Proving the ground-state spin of a six-site piece of the triangular lattice as the repulsion varies

The sites, with one orbital each, lie on a triangular grid:

 1       2
   3   4   5
 6

The six nearest-neighbour bonds are 3–4–5, 1–3, 2–4, 2–5 and 3–6. The Hamiltonian is H = −t Σ hᵢⱼ + U Σ nᵢ↑nᵢ↓, where hᵢⱼ = Σσ (c†ᵢσ cⱼσ + h.c.) hops along a bond. Here t = −1, so energies are in units of |t|.

E(S) is the finite model's lowest energy with six electrons and total spin S. Which spin is lowest at each point of 1 ≤ U ≤ 3?

Lower bounds are rounded down, intervals where the spin is proved are rounded inwards, and those that contain a crossing outwards. Percentages come from the printed intervals.

The one-electron levels are −1.891, −1, −0.705, 0, 1.317 and 2.278, so six free electrons close a shell below a gap of 0.705. Values on a grid prove nothing in between, but each E is a minimum of functions linear in U, and so is concave. It therefore lies above the chord through any two lower bounds, between their points, and below the straight line ⟨H(U)⟩ of any one trial state, whose slope is that state's number of doubly occupied sites. The lower bounds below come from verified Cholesky factorizations (the numbers of multiplets are 175 for S = 0 and 189 for S = 1; 0.2 s in all), and the lines from the lowest state at each point, rounded upwards.

U | E(0) ≥ | line above E(0) | E(1) ≥ | line above E(1) | other spins ≥
1 | −5.6266 | −7.0807 + 1.4542U | −5.3048 | −6.3951 + 1.0904U | −3.4130
1.95 | −4.3600 | −6.6962 + 1.1982U | −4.3589 | −6.1109 + 0.8986U | −2.8077
2 | −4.3005 | −6.6642 + 1.1819U | −4.3142 | −6.0904 + 0.8882U | −2.7792
3 | −3.3745 | −5.2695 + 0.6317U | −3.5286 | −5.5874 + 0.6863U | −2.2792

The lines above E(1) from U = 2 and 3 meet at U ≈ 2.49133, at a height of −3.8776. The nearest rival chord, under E(0), is at −3.8455 there and clears both ends too, so S = 1 on that whole interval. Between U = 2 and 1.95, the chord under E(0) minus the line −6.0904 + 0.8882U above E(1) goes from 0.0135 to −0.00159, which gives S = 1 from 2 down to 1.956. The points were chosen one at a time, each near the middle of a long stretch that was still open. Using every interval's chords and the lines from its two ends, they decide this much:

point added | proved | share of the range left open
1 and 3 | S = 0 on (1, 1.56); S = 1 on (2.65, 3) | 55%
2 | S = 0 on (1, 1.927); S = 1 on (1.97, 3) | 2.2%
1.95 | S = 0 on (1, 1.9526); S = 1 on (1.9548, 3) | 0.11%

The singlet and the triplet cross somewhere in 1.9526 ≤ U ≤ 1.9548. At U = 1.95 their lines' slopes are 1.1982 and 0.8986, so raising U favours the triplet.